Bottom of the lowest band, from local energies, in a monoclinic lattice with space group Pc

A particle in the infinite continuum has H = −∇² + V, where

V = −0.1 C₁ + 0.2 C₂ + 0.1 C₃ − 0.1 C₄
C₁ = cos x
C₂ = sin x
C₃ = cos x cos y
C₄ = sin y sin z

The coordinates are the phases bᵢ·r of the cell's reciprocal basis, so ∇² = ∂x² + 0.5∂x∂z + 1.25∂y² + 1.5∂z², with energies in units of ħ²b₁²/2m. Reciprocal vectors G = (h, j, l) have integer entries, and |G|² = h² + 0.5hl + 1.25j² + 1.5l². Bound the least energy E₀, which is measured from V's mean.

Bounds are rounded outwards (lower ones down, upper ones up). Percentages come from the printed numbers.

Term by term V ≥ −(0.1×1 + 0.2×1 + 0.1×1 + 0.1×1) = −0.5, and subdividing the cell proves V ≥ v = −0.337. To improve on E₀ ≥ −0.337, write H = (∇ + ∇S)†·(∇ + ∇S) + ε, with S real and periodic. Here ε = V + ∇²S − |∇S|² is the local energy of exp(−S). The first term is nonnegative and annihilates exp(−S), so min ε ≤ E₀ ≤ max ε (Barta).

Build S from C₁, C₂, C₃ and C₄. Each symmetrized wave C below has −∇²C = tC, so its coefficient in ∇Cᵢ·∇Cⱼ is that in CᵢCⱼ times (tᵢ + tⱼ − t)/2.

wave | t | size at most
C₁ | 1 | 1
C₂ | 1 | 1
C₃ | 2.25 | 1
C₄ | 2.75 | 1
C₅ = cos y | 1.25 | 1
C₆ = sin(x − z) sin y | 3.25 | 1
C₇ = cos(x − z) sin y | 3.25 | 1
C₈ = cos 2x | 4 | 1
C₉ = sin 2x | 4 | 1
C₁₀ = sin(x + z) sin y | 4.25 | 1
C₁₁ = cos(x + z) sin y | 4.25 | 1
C₁₂ = cos 2y | 5 | 1
C₁₃ = cos 2x cos y | 5.25 | 1
C₁₄ = sin 2x cos y | 5.25 | 1
C₁₅ = cos 2z | 6 | 1
C₁₆ = sin(x − z) sin 2y | 7 | 1
C₁₇ = sin(x + z) sin 2y | 8 | 1
C₁₈ = cos 2x cos 2y | 9 | 1
C₁₉ = cos 2y cos 2z | 11 | 1

C₁² = 1/2 + (1/2) C₈, so |∇C₁|² = 1/2 − (1/2) C₈
C₁C₂ = (1/2) C₉, so ∇C₁·∇C₂ = −(1/2) C₉
C₁C₃ = (1/2) C₅ + (1/2) C₁₃, so ∇C₁·∇C₃ = (1/2) C₅ − (1/2) C₁₃
C₁C₄ = −(1/2) C₆ + (1/2) C₁₀, so ∇C₁·∇C₄ = −(1/8) C₆ − (1/8) C₁₀
C₂² = 1/2 − (1/2) C₈, so |∇C₂|² = 1/2 + (1/2) C₈
C₂C₃ = (1/2) C₁₄, so ∇C₂·∇C₃ = −(1/2) C₁₄
C₂C₄ = (1/2) C₇ − (1/2) C₁₁, so ∇C₂·∇C₄ = (1/8) C₇ + (1/8) C₁₁
C₃² = 1/4 + (1/4) C₈ + (1/4) C₁₂ + (1/4) C₁₈, so |∇C₃|² = 9/16 + (1/16) C₈ − (1/16) C₁₂ − (9/16) C₁₈
C₃C₄ = −(1/4) C₁₆ + (1/4) C₁₇, so ∇C₃·∇C₄ = (1/4) C₁₆ − (3/8) C₁₇
C₄² = 1/4 − (1/4) C₁₂ − (1/4) C₁₅ + (1/4) C₁₉, so |∇C₄|² = 11/16 − (1/16) C₁₂ + (1/16) C₁₅ − (11/16) C₁₉

For S = s₁C₁ + s₂C₂ + s₃C₃ + s₄C₄, ε has mean −0.5 s₁² − 0.5 s₂² − 0.5625 s₃² − 0.6875 s₄², and its terms include C₁ times −0.1 − s₁, C₂ times 0.2 − s₂, C₃ times 0.1 − 2.25 s₃ and C₄ times −0.1 − 2.75 s₄.

The coefficients −0.1, 0.2, 2/45 and −2/55 would make ∇²S cancel V. Tuned for a term-by-term estimate, S = −0.1 C₁ + 0.2 C₂ + 0.044 C₃ − 0.036 C₄ gives
ε = −0.02698 + 0.001 C₃ − 0.001 C₄ + 0.0044 C₅ + 0.0009 C₆ + 0.0018 C₇ − 0.015121 C₈ − 0.02 C₉ + 0.0009 C₁₀ + 0.0018 C₁₁ + 0.000202 C₁₂ − 0.0044 C₁₃ + 0.0088 C₁₄ − 0.000081 C₁₅ + 0.000792 C₁₆ − 0.001188 C₁₇ + 0.001089 C₁₈ + 0.000891 C₁₉.
The waves add up to at most 0.06437 in size, so E₀ ≥ −0.0914.

Tuned for the true minimum, S = −0.085 C₁ + 0.17 C₂ + 0.042 C₃ − 0.037 C₄ gives
ε = −0.0199959375 − 0.015 C₁ + 0.03 C₂ + 0.0055 C₃ + 0.00175 C₄ + 0.00357 C₅ + 0.00078625 C₆ + 0.0015725 C₇ − 0.01094775 C₈ − 0.01445 C₉ + 0.00078625 C₁₀ + 0.0015725 C₁₁ + 0.0001958125 C₁₂ − 0.00357 C₁₃ + 0.00714 C₁₄ − 0.0000855625 C₁₅ + 0.000777 C₁₆ − 0.0011655 C₁₇ + 0.00099225 C₁₈ + 0.0009411875 C₁₉.
At (0, π/2, π), ε ≈ −0.0513, and subdivision proves −0.0555 ≤ ε ≤ 0.037 everywhere.

Since min ε is concave in S, it can be maximized numerically, and then proved by subdivision. The listed waves join S in order of their terms' sizes in the last ε above. The shortfall is measured from the upper end of −0.026487 ≤ E₀ ≤ −0.026486, which Ritz's method and a Schur complement give in 467 fully symmetric functions (the ground state is positive, so it has that symmetry).

waves in S | rounded coefficients of C₁, C₂, C₃, C₄ | E₀ ≥ | relative shortfall | time
C₁, C₂, C₃ and C₄ | −0.086, 0.17, 0.043, −0.036 | −0.0545 | 106% | 83 ms
+ C₈, C₉ | −0.098, 0.19, 0.043, −0.036 | −0.0371 | 40% | 0.1 s
+ C₅, C₁₃, C₁₄ | −0.097, 0.19, 0.044, −0.036 | −0.0328 | 24% | 0.1 s
+ C₇, C₁₁, C₁₇, C₁₈, C₁₉ | −0.098, 0.20, 0.044, −0.036 | −0.0302 | 14% | 0.2 s
+ C₆, C₁₀, C₁₂, C₁₅, C₁₆ | −0.098, 0.20, 0.044, −0.036 | −0.0292 | 10% | 0.4 s
+ 19 more from the previous row's ε | −0.099, 0.20, 0.044, −0.036 | −0.02673 | 0.92% | 1.3 s

Add one wave to C₁, C₂, C₃ and C₄ and optimize again, for six of the 15 others. C₅ with a rounded coefficient of 0.0059 gives E₀ ≥ −0.0505 (removing 14% of the shortfall), C₇ with 0.0011 gives −0.0536 (3.2%), C₈ with −0.0019 gives −0.0532 (4.6%), C₉ with −0.0041 gives −0.0442 (37%) and C₁₄ with 0.0020 gives −0.0505 (14%). C₁₃ removes little or nothing.

Second-order perturbation theory gives −0.1²×(1/2)/1 − 0.2²×(1/2)/1 − 0.1²×(1/4)/2.25 − 0.1²×(1/4)/2.75 ≈ −0.02702, which is provably too low, by about 2.0% of |E₀|.